Ising model on the two-sublattice honeycomb lattice, with J₁, J₂, J₂′ and h

The infinite two-sublattice honeycomb lattice consists of the integer points (x, y) with x − y ≡ 1 (type A) or 2 (type B) mod 3, with metric R² = x² + xy + y². Each site has a spin σ = ±1, and H = Σ J σᵢσⱼ − Σ h σᵢ, counting each pair once, with couplings labelled by symmetry class.

class | R² | example | pairs per site
1 | 1 | (1,0) to (0,1), A–B | 3/2
2 | 3 | (1,0) to (0,2), A–A | 3/2
2′ | 3 | (2,0) to (0,1), B–B | 3/2

Bound the ground-state energy per site, E₀, for (J₁, J₂, J₂′, h) = (−2, −1, 2, 1), (5, 1, 3, 12), (−3, 2, 3, 4), (2, 1, 1, 7), (5, 2, 1, 13) and (3, 1, 1, 5).

With spatial averages M = ⟨σ⟩ and C = ⟨σᵢσⱼ⟩, the energy per site is E = (3/2)J₁C₁ + (3/2)J₂C₂ + (3/2)J₂′C₂′ − (1/2)hM_A − (1/2)hM_B. An inequality that holds in every state of a small cluster can be averaged over all the cluster's symmetry images. That makes it a linear constraint on these moments in any configuration, periodic or not. Below, a, b, c, … are the values on a cluster's sites, in order, and brackets give the classes of their pairs. Each step adds a constraint that the last optimum violates, and minimizes E again. The steps were picked from a wider search, with the final certificate known.

For (−2, −1, 2, 1), E = −(1/2)M_A − (1/2)M_B − 3C₁ − (3/2)C₂ + 3C₂′. Term by term, E ≥ −17/2 at the moments (M_A, M_B, C₁, C₂, C₂′) = (1, 1, 1, 1, −1).
On the pair a (2,0), b (0,1) [types BB; in class 2′], L₁ = ⟨(1−a)(1−b)⟩ = 1 − 2M_B + C₂′ ≥ 0. It was −2 at the last optimum; now linear programming gives E ≥ −8 at (1, 0, 1, 1, −1).
On (1,0), (0,1) [types AB; in class 1], L₂ = ⟨(1−a)(1+b)⟩ = 1 − M_A + M_B − C₁ ≥ 0. It was −1; now E ≥ −15/2 at (0, 0, 1, 1, −1).
On the triangle a (1,0), b (2,0), c (0,1) [types ABB; ab, ac in class 1; bc in 2′], ⟨(b+c−a)²⟩ = 3 − 4C₁ + 2C₂′ ≥ 1, as the sum is odd, so L₃ = 1 − 2C₁ + C₂′ ≥ 0. It was −2; now E ≥ −5 at (1, 0, 0, 1, −1).
On (1,−1), (2,0), (0,1) [types BBB; all pairs in class 2′], (a+b+c)² ≥ 1 gives L₄ = 1 + 3C₂′ ≥ 0. It was −2; now E ≥ −25/6 at (1, 1/3, 1/3, 1, −1/3).
The certificate is E + 25/6 = (1/4)L₁ + (3/2)L₃ + (5/12)L₄ + (1/2)(1 − M_A) + (3/2)(1 − C₂), in which no term is negative. From above, a search of periodic cells suggests σ = −1 only at (0,1), with periods (3,0), (0,3) (6-site √3×√3 cell). Per cell 3 of 9, 0 of 9 and 6 of 9 pairs are antiparallel, which matches the optimum, so E₀ = −25/6.
Relative to the ordering energy (a uniformly random configuration’s energy minus this one’s), 25/6, the gap went 104%, 92%, 80%, 20%, 0, and dropping one constraint reopens it to 8.0% (L₁), 40% (L₃) or 20% (L₄). For general couplings the multipliers are h/4 on L₁, −3J₁/4 on L₃, (3J₁ + 6J₂′ − h)/12 on L₄, h/2 on (1 − M_A) and −3J₂/2 on (1 − C₂). Varying h alone, the proof holds for 0 ≤ h ≤ 6. Above 6 the structure is beaten by σ = +1 everywhere, with moments (1, 1, 1, 1, 1).

For (5, 1, 3, 12), E = −6M_A − 6M_B + (15/2)C₁ + (3/2)C₂ + (9/2)C₂′. With L₁ to L₄, E ≥ −37/2 at (1, 1/3, −1, −1, −1/3).
On the sites of L₂, L₅ = ⟨(1−a)(1−b)⟩ = 1 − M_A − M_B + C₁ ≥ 0. It was −4/3; now E ≥ −21/2 at (1, −1, −1, −1, −1/3).
On (1,0), (0,2) [types AA; in class 2], L₆ = ⟨(1−a)(1−b)⟩ = 1 − 2M_A + C₂ ≥ 0. It was −2, but (0, 0, −1, −1, −1/3) still reaches −21/2.
On (1,0), (0,1), (0,2) [types ABA; ab, bc in 1; ac in 2], (a+b+c)² ≥ 1 gives L₇ = 1 + 2C₁ + C₂ ≥ 0. It was −2; now E ≥ −17/2 at (1/3, 1/3, −1/3, −1/3, −1/3).
On the centred triangle a (1,−1), b (1,0), c (2,0), d (0,1) [types BABB; ab, bc, bd in 1; ac, ad, cd in 2′], ⟨(a+b+c+d−1)²⟩ = 5 − 2M_A − 6M_B + 6C₁ + 6C₂′ ≥ 1, so L₈ = 2 − M_A − 3M_B + 3C₁ + 3C₂′ ≥ 0. It was −4/3; now E ≥ −15/2 at (1, −1, −1, 1, −1/3).
On the sites of L₃, (a+b+c)² ≥ 1 gives L₉ = 1 + 2C₁ + C₂′ ≥ 0. It was −4/3; now E ≥ −27/4 at (1/2, 0, −1/2, 0, 0).
On the centred triangle a (1,0), b (−1,1), c (0,1), d (0,2) [types AABA; ac, bc, cd in 1; ab, ad, bd in 2], ⟨(a+b+c+d−1)²⟩ = 5 − 6M_A − 2M_B + 6C₁ + 6C₂ ≥ 1, so L₁₀ = 2 − 3M_A − M_B + 3C₁ + 3C₂ ≥ 0. It was −1; now E ≥ −93/14 at (5/7, −1/7, −3/7, 3/7, −1/7).
The certificate is E + 93/14 = (57/28)L₅ + (33/28)L₆ + (9/7)L₈ + (9/14)L₉ + (3/28)L₁₀. Take σ = −1 only where 4x − y ≡ 1, 8, 11, 14, 20 mod 21 (14-site √7×√7 cell). Per cell 15 of 21, 6 of 21 and 12 of 21 pairs are antiparallel, which matches the optimum, so E₀ = −93/14.
Relative to the ordering energy, 93/14, the gap went 178%, 58%, 58%, 28%, 13%, 1.6%, 0, and dropping one constraint reopens it to 28% (L₅), 7.9% (L₆), 18% (L₈), 13% (L₉) or 1.6% (L₁₀). The simpler choice of σ = −1 only at (2,0), (0,1), with periods (3,0), (0,3) (6-site √3×√3 cell) has moments (1, −1/3, −1/3, 1, −1/3), so the certificate's nonzero term is L₁₀ = 4/3, and it lies (3/28)·(4/3) = 1/7 above the lower bound.

For (−3, 2, 3, 4), E = −2M_A − 2M_B − (9/2)C₁ + 3C₂ + (9/2)C₂′. With L₁ to L₁₀, E ≥ −58/9 at (−1/9, 1/3, 1/3, −1, −1/3).
On (1,0), (−1,1), (0,2) [types AAA; all pairs in class 2], (a+b+c)² ≥ 1 gives L₁₁ = 1 + 3C₂ ≥ 0. It was −2; now E ≥ −16/3 at (1/3, 1/3, 1/3, −1/3, −1/3).
On the sites of L₁₀, ⟨(a+b−c+d−1)²⟩ = 5 − 6M_A + 2M_B − 6C₁ + 6C₂ ≥ 1, so L₁₂ = 2 − 3M_A + M_B − 3C₁ + 3C₂ ≥ 0. It was −2/3; now E ≥ −44/9 at (1/9, 1/3, 1/3, −1/3, −1/3).
On the sites of L₈, ⟨(a−b+c+d−1)²⟩ = 5 + 2M_A − 6M_B − 6C₁ + 6C₂′ ≥ 1, so L₁₃ = 2 + M_A − 3M_B − 3C₁ + 3C₂′ ≥ 0. It was −8/9; now E ≥ −13/3 at (1/3, 1/3, 1/9, −1/3, −1/3).
The certificate is E + 13/3 = (1/2)L₁ + (17/24)L₄ + (1/8)L₁₁ + (7/8)L₁₂ + (5/8)L₁₃. Take σ = −1 only where x ≡ 0 mod 3 (6-site √3×√3 cell). Per cell 4 of 9, 6 of 9 and 6 of 9 pairs are antiparallel, which matches the optimum, so E₀ = −13/3.
Relative to the ordering energy, 13/3, the gap went 49%, 23%, 13%, 0, and dropping one constraint reopens it to 20% (L₄), 1.9% (L₁₁), 13% (L₁₂) or 13% (L₁₃). Dropping just L₁ costs nothing. As M_B = 1/3 − (1/2)L₁ + (1/6)L₄, any configuration within ε of E₀ has 1/3 − ε ≤ M_B ≤ 1/3 + (4/17)ε.

For (2, 1, 1, 7), E = −(7/2)M_A − (7/2)M_B + 3C₁ + (3/2)C₂ + (3/2)C₂′. With L₁ to L₁₃, E ≥ −7/2 at (1/2, 1/2, 0, 0, 0).
The certificate is E + 7/2 = (9/16)L₁ + (9/8)L₅ + (9/16)L₆ + (5/16)L₈ + (5/16)L₁₀. Take σ = −1 only at (1,0), (1,2), with periods (2,2), (−2,4) (8-site 2×2 cell). Per cell 6 of 12, 6 of 12 and 6 of 12 pairs are antiparallel, which matches the optimum, so E₀ = −7/2.
Relative to the ordering energy, 7/2, dropping one constraint reopens the gap to 6.1% (L₁), 43% (L₅), 6.1% (L₆), 7.9% (L₈) or 7.9% (L₁₀). For general couplings the multipliers are (9J₂ + 3h − 9J₁ − 3J₂′)/16 on L₁, (3J₁ − 9J₂ − 9J₂′ + 3h)/8 on L₅, (9J₂′ + 3h − 9J₁ − 3J₂)/16 on L₆, (3J₁ − 3J₂ + 9J₂′ − h)/16 on L₈ and (3J₁ + 9J₂ − 3J₂′ − h)/16 on L₁₀. Varying J₂ alone, the proof holds for 4/9 ≤ J₂ ≤ 2. Below 4/9 the structure is beaten by σ = −1 only at (0,1), with periods (3,0), (0,3) (6-site √3×√3 cell), with moments (1, 1/3, 1/3, 1, −1/3). Above 2 it is beaten by σ = −1 only where x ≡ 0 mod 3 (6-site √3×√3 cell), with moments (1/3, 1/3, 1/9, −1/3, −1/3).

For (5, 2, 1, 13), E = −(13/2)M_A − (13/2)M_B + (15/2)C₁ + 3C₂ + (3/2)C₂′. With L₁ to L₁₃, E ≥ −47/7 at (−1/7, 5/7, −3/7, −1/7, 3/7).
The certificate is E + 47/7 = (9/14)L₁ + (24/7)L₅ + (3/14)L₇ + (2/7)L₈ + (13/14)L₁₀. Take σ = −1 only where 4x − y ≡ 1, 4, 7, 14, 16 mod 21 (14-site √7×√7 cell). Per cell 15 of 21, 12 of 21 and 6 of 21 pairs are antiparallel, which matches the optimum, so E₀ = −47/7.
Relative to the ordering energy, 47/7, dropping one constraint reopens the gap to 4.3% (L₁), 64% (L₅), 4.3% (L₇), 4.3% (L₈) or 14% (L₁₀). The simpler choice of σ = −1 only at (1,0), (1,2), with periods (2,2), (−2,4) (8-site 2×2 cell) has moments (1/2, 1/2, 0, 0, 0), so the certificate's nonzero term is L₇ = 1, and it lies (3/14)·1 = 3/14 above the lower bound.

For (3, 1, 1, 5), E = −(5/2)M_A − (5/2)M_B + (9/2)C₁ + (3/2)C₂ + (3/2)C₂′. With L₁ to L₁₃, E ≥ −31/10 at (1/5, 1/5, −3/5, 1/5, 1/5).
On a (2,−2), b (0,−1), c (1,−1), d (3,−1), e (1,0), f (2,0), g (−1,1), k (0,1), l (2,1), m (0,2) [types AABAABABAA], add these lines, whose means follow the arrows:
  −(a + b + d + g + l + m) − 5e → −11M_A
  −3(c + f + k) → −9M_B
  3(ce + ef + ek) + 2(ac + bc + df + fl + gk + km) → 21C₁
  ab + ae + be + de + dl + eg + el + em + gm − (ad + bg + lm) → 6C₂
  cf + ck + fk → 3C₂′
Over 2¹⁰ states the least sum is −14, so L₁₄ = 14 − 11M_A − 9M_B + 21C₁ + 6C₂ + 3C₂′ ≥ 0. It was −4/5; now E ≥ −3 at (1/2, 0, −1/2, 1/3, 0).
The certificate is E + 3 = (3/8)L₈ + (1/4)L₁₀ + (1/8)L₁₄. Take σ = −1 only where 2x − 5y ≡ 1, 2, 5, 13, 16, 17 mod 24 (16-site cell). Per cell 18 of 24, 10 of 24 and 10 of 24 pairs are antiparallel, and the moments are (1/4, 1/4, −1/2, 1/6, 1/6), so E₀ = −3.
Relative to the ordering energy, 3, the gap went 3.3%, 0, and dropping one constraint reopens it to 17% (L₈), 9.3% (L₁₀) or 3.3% (L₁₄). The simpler choice of σ = −1 only where 4x − y ≡ 1, 8, 11, 14, 20 mod 21 (14-site √7×√7 cell) has moments (5/7, −1/7, −3/7, 3/7, −1/7), so the certificate's nonzero term is L₁₄ = 4/7, and it lies (1/8)·(4/7) = 1/14 above the lower bound.

The searches whose results were kept took 0.8 s.